Free energy of a lattice gas with plaquette interactions

Each site of the infinite square lattice is empty (0) or occupied (1). Every 2×2 block has Boltzmann weight 1 with no particle, just a pair along y, just a diagonal pair or four particles; 2 with one particle; and is otherwise forbidden. Bound κ = lim Z^(1/N), where Z sums these weights on a rectangle of N sites with free boundaries. The free energy per site is −kT ln κ.

Bounds are rounded outwards (lower ones down, upper ones up), and the gaps between them come from the printed numbers.

Let λₙ and μₙ be the growth factors of Z per row on an open strip and on a cylinder, with rows of n sites along y. Building Z column by column instead uses a matrix S that is symmetric, because the weights are mirror symmetric. Rayleigh's principle for S, with half of a strip as trial vector, gives κ^(n−m) ≥ λₙ/λₘ for odd m < n, and tr Sⁿ gives κⁿ ≤ μₙ for even n (Calkin–Wilf).

Each growth factor is the top eigenvalue of a transfer matrix T. Rows equivalent under spatial symmetry form one class. Entry (i, j) sums the weights of all rows of class j that can follow one of class i. Rows that are forbidden, or that nothing can follow, are left out.

Strip of 1, on 0, 1: T = [1 1; 1 1], so λ₁ = 2.
Strip of 2, on 00, 01, 11: T = [1 4 1; 2 1 0; 1 0 1], so λ₂ = 4.
Cylinder of 2, joined both ways round, on 00, 01, 11: T = [1 8 1; 4 1 0; 1 0 1] has the characteristic factor x² − 2x − 32, so μ₂ = 1 + √33 ≈ 6.7446.
Strip of 3, on 000, 001, 010, 011, 101, 111: T = [1 4 4 4 4 1; 2 4 2 1 0 0; 4 4 0 0 1 0; 2 1 0 0 0 0; 4 0 1 0 0 0; 1 0 0 0 0 1] maps (52, 34, 38, 14, 25, 6) to (502, 330, 369, 138, 246, 58), so 502/52 ≤ λ₃ ≤ 138/14. Numerically, λ₃ ≈ 9.7072.
Cylinder of 3, on 000, 001, 011, 111: T = [1 12 12 1; 4 8 1 0; 4 1 0 0; 1 0 0 1] maps (168, 123, 57, 13) to (2341, 1713, 795, 181), so 181/13 ≤ μ₃ ≤ 795/57. Numerically, μ₃ ≈ 13.932.
Strip of 4, on 0000, 0001, 0010, 0011, 0101, 0110, 0111, 1001, 1011, 1111: T = [1 4 8 4 16 4 4 4 8 1; 2 4 10 4 4 2 1 0 0 0; 4 10 4 2 2 0 0 4 1 0; 2 4 2 1 0 0 0 0 0 0; 8 4 2 0 1 0 0 0 0 0; 4 4 0 0 0 0 0 1 0 0; 2 1 0 0 0 0 0 0 0 0; 4 0 8 0 0 1 0 0 0 0; 4 0 1 0 0 0 0 0 0 0; 1 0 0 0 0 0 0 0 0 1] maps (90, 59, 64, 24, 48, 27, 10, 38, 18, 4) to (2150, 1408, 1520, 568, 1132, 634, 239, 899, 424, 94), so 634/27 ≤ λ₄ ≤ 239/10. Numerically, λ₄ ≈ 23.770.
Cylinder of 4, on 0000, 0001, 0011, 0101, 0111, 1111: T = [1 16 16 32 16 1; 4 24 8 4 1 0; 4 8 1 0 0 0; 16 8 0 1 0 0; 4 1 0 0 0 0; 1 0 0 0 0 1] maps (143, 95, 37, 85, 18, 4) to (5267, 3506, 1369, 3133, 667, 147), so 147/4 ≤ μ₄ ≤ 667/18. Numerically, μ₄ ≈ 36.887.
Cylinder of 6, on 000000, 000001, 000011, 000101, 000111, 001001, 001011, 001111, 010101, 010111, 011011, 011111, 111111: T = [1 24 24 96 24 48 192 24 128 96 48 24 1; 4 56 40 100 24 32 72 8 16 8 4 1 0; 4 40 24 32 8 4 8 1 0 0 0 0 0; 16 100 32 24 4 16 8 0 4 1 0 0 0; 4 24 8 4 1 0 0 0 0 0 0 0 0; 16 64 8 32 0 32 16 0 0 0 1 0 0; 16 36 4 4 0 4 1 0 0 0 0 0 0; 4 8 1 0 0 0 0 0 0 0 0 0 0; 64 48 0 12 0 0 0 0 1 0 0 0 0; 16 8 0 1 0 0 0 0 0 0 0 0 0; 16 8 0 0 0 1 0 0 0 0 0 0 0; 4 1 0 0 0 0 0 0 0 0 0 0 0; 1 0 0 0 0 0 0 0 0 0 0 0 1], so μ₆ ≈ 217.48.

Each eigenvalue lies between a Rayleigh quotient and the largest ratio (Tv)ᵢ/vᵢ of a positive vector (Collatz–Wielandt), and what follows uses those enclosures unrounded, or the exact values. The table skips some odd n, takes the best m, and gives the least gap so far in ln κ over the estimated entropy, Δ ≈ 0.413 per site.
n | m | κ ≥ | κ ≤ | gap/Δ | time
2 | 1 | 2.0000 | 2.5971 | 63% | <0.01 s
3 | 1 | 2.2030 | – | 40% | <0.01 s
4 | 3 | 2.4487 | 2.4645 | 1.6% | <0.01 s
5 | 3 | 2.4497 | – | 1.5% | <0.01 s
6 | 5 | 2.4502 | 2.4523 | 0.21% | <0.01 s
8 | 7 | 2.45039 | 2.45072 | 0.033% | <0.01 s
10 | 9 | 2.450423 | 2.450480 | 0.0056% | 0.02 s
12 | 11 | 2.450430 | 2.450441 | 0.0011% | 0.03 s
14 | 13 | 2.4504316 | 2.4504337 | 0.00021% | 0.1 s
16 | 15 | 2.45043197 | 2.45043238 | 4.1×10⁻⁵% | 0.5 s

Parity matters here: λ₅/λ₄ = 2.45071 exceeds κ and μ₃^(1/3) = 2.406 is below κ. The trial vector may also weight the states 0, 1 along each side of the strip: (2, 1) lifts √(λ₃/λ₁) from 2.2030 to 2.3784, and (8, 7) lifts √(λ₅/λ₃) from 2.44970 to 2.45000. Strips and cylinders with rows along x give 2.4489 ≤ κ ≤ 2.4511 up to n = 10.

Altogether 0.89626432 ≤ ln κ ≤ 0.89626450. With all weights raised to the powers 1 ∓ 0.001, μ₁₆ gives κ ≤ 2.44924864 and κ ≤ 2.45161700. As ln κ is convex in that power, chords to κ ≥ 2.45043197 bound its slope, the mean log weight per site: 0.48302 ≤ ⟨ln w⟩ ≤ 0.48349. So the entropy has 0.41277 ≤ ln κ − ⟨ln w⟩ ≤ 0.41325.